Entropy of a three-state model with anisotropic exclusions on the square lattice

Each site of the infinite square lattice is in one of the states a, b, c. Neighbours along x may not form the pairs bc or cc, and neighbours along y may not form the pairs aa, ac or cc, in either order. All allowed configurations have weight 1. Bound κ = lim Z^(1/N), where Z sums these weights on a rectangle of N sites with free boundaries. The entropy per site is ln κ.

Bounds are rounded outwards (lower ones down, upper ones up), and the gaps between them come from the printed numbers.

Let λₙ and μₙ be the growth factors of Z per row on an open strip and on a cylinder, with rows of n sites along x. Building Z column by column instead uses a matrix S that is symmetric, because the weights are mirror symmetric. Rayleigh's principle for S, with half of a strip as trial vector, gives κ^(n−m) ≥ λₙ/λₘ for odd m < n, and tr Sⁿ gives κⁿ ≤ μₙ for even n (Calkin–Wilf).

Each growth factor is the top eigenvalue of a transfer matrix T. Rows equivalent under spatial symmetry form one class, as do those joined by a slash, which continue alike. Entry (i, j) sums the weights of all rows of class j that can follow one of class i. Rows that are forbidden, or that nothing can follow, are left out.

Strip of 1, on a, b, c: T = [0 1 0; 1 1 1; 0 1 0], so λ₁ = 2.
Strip of 2, on aa/ac, ab, bb: T = [0 0 1; 0 1 1; 3 2 1], so λ₂ = 3. Closing it changes nothing, so μ₂ = λ₂.
Strip of 3, on aaa/aac/aca/cac, aab/bac, aba, abb, bab, bbb: T = [0 0 0 0 0 1; 0 0 0 1 0 1; 0 0 0 0 1 1; 0 2 0 1 1 1; 0 0 1 2 0 1; 5 4 1 2 1 1] maps (4, 6, 6, 10, 9, 20) to (20, 30, 29, 51, 46, 99), so 29/6 ≤ λ₃ ≤ 46/9. Numerically, λ₃ ≈ 5.0044.
Cylinder of 3, on aaa/aac, aab, abb, bbb: T = [0 0 0 1; 0 0 1 1; 0 1 2 1; 4 3 3 1] has the characteristic factor x⁴ − 3x³ − 9x² + 9x + 4, so μ₃ ≈ 4.5096.
Strip of 4, on aaaa/aaac/aaca/acac/caac, aaab/acab/baac, aaba/abac, aabb/bbac, abab, abba, abbb, baab, babb, bbbb: T = [0 0 0 0 0 0 0 0 0 1; 0 0 0 0 0 0 1 0 0 1; 0 0 0 0 0 0 0 0 1 1; 0 0 0 2 0 0 1 0 1 1; 0 0 0 0 1 0 1 0 1 1; 0 0 0 0 0 0 0 1 2 1; 0 3 0 2 1 0 1 1 2 1; 0 0 0 0 0 1 2 0 0 1; 0 0 2 2 1 1 2 0 1 1; 8 6 4 4 2 1 2 1 2 1] maps (6, 9, 9, 16, 14, 14, 26, 14, 25, 50) to (50, 76, 75, 133, 115, 114, 213, 116, 205, 410), so 114/14 ≤ λ₄ ≤ 76/9. Numerically, λ₄ ≈ 8.2401.
Cylinder of 4, on aaaa/aaac/acac, aaab/abac, aabb, abab, abbb, bbbb: T = [0 0 0 0 0 1; 0 0 0 0 1 1; 0 0 1 0 2 1; 0 0 0 1 2 1; 0 2 2 1 3 1; 7 8 4 2 4 1] has the characteristic factor x⁴ − 3x³ − 32x² − 15x + 7, so μ₄ ≈ 7.5103.
Cylinder of 6, on aaaaaa/aaaaac/aaacac/aacaac/acacac, aaaaab/aaabac/aabaac/abacac, aaaabb/aabbac, aaabab/ababac, aaabbb/abbbac, aabaab, aababb, aabbbb, ababab, ababbb, abbabb, abbbbb, bbbbbb: T = [0 0 0 0 0 0 0 0 0 0 0 0 1; 0 0 0 0 0 0 0 0 0 0 0 1 1; 0 0 0 0 0 0 0 1 0 0 0 2 1; 0 0 0 0 0 0 0 0 0 1 0 2 1; 0 0 0 0 2 0 0 2 0 1 0 3 1; 0 0 0 0 0 0 0 0 0 0 1 2 1; 0 0 0 0 0 0 1 1 0 1 1 3 1; 0 0 3 0 4 0 2 3 0 2 1 4 1; 0 0 0 0 0 0 0 0 1 3 0 3 1; 0 0 0 2 2 0 2 2 1 3 1 4 1; 0 0 0 0 0 1 4 2 0 2 2 4 1; 0 5 6 4 6 1 6 4 1 4 2 5 1; 18 30 18 12 12 3 12 6 2 6 3 6 1] maps (6, 9, 14, 14, 23, 14, 22, 38, 22, 36, 34, 64, 122) to (122, 186, 288, 286, 472, 284, 444, 776, 444, 736, 696, 1297, 2476), so 444/22 ≤ μ₆ ≤ 186/9. Numerically, μ₆ ≈ 20.357.

Each eigenvalue lies between a Rayleigh quotient and the largest ratio (Tv)ᵢ/vᵢ of a positive vector (Collatz–Wielandt), and what follows uses those enclosures unrounded, or the exact values. The table takes the best m, and gives the least gap so far in ln κ over the entropy, Δ ≈ 0.502 per site.
n | m | κ ≥ | κ ≤ | gap/Δ | time
2 | 1 | 1.5000 | 1.7321 | 29% | <0.01 s
3 | 1 | 1.5818 | – | 18% | <0.01 s
4 | 3 | 1.6465 | 1.6555 | 1.1% | <0.01 s
5 | 3 | 1.6496 | – | 0.71% | <0.01 s
6 | 5 | 1.65203 | 1.65242 | 0.047% | <0.01 s
7 | 5 | 1.65213 | – | 0.035% | <0.01 s
8 | 7 | 1.652208 | 1.652230 | 0.0027% | 0.06 s
9 | 7 | 1.652211 | – | 0.0023% | 0.05 s
10 | 9 | 1.6522135 | 1.6522153 | 0.00022% | 0.9 s
11 | 9 | 1.6522136 | – | 0.00020% | 0.7 s
12 | 11 | 1.65221376 | 1.65221393 | 2.0×10⁻⁵% | 10 s

Parity matters here: λ₃/λ₂ = 1.668 exceeds κ and μ₃^(1/3) = 1.652134 is below κ. Strips and cylinders with rows along y give 1.6477 ≤ κ ≤ 1.6526 up to n = 8.

Altogether 0.502116061 ≤ ln κ ≤ 0.502116165. With activities exp(∓0.001) for state a, μ₁₂ gives κ ≤ 1.65175800 and κ ≤ 1.65267013. By convexity, with κ ≥ 1.65221376, its share ρ of the sites obeys 0.27588 ≤ ρ ≤ 0.27618.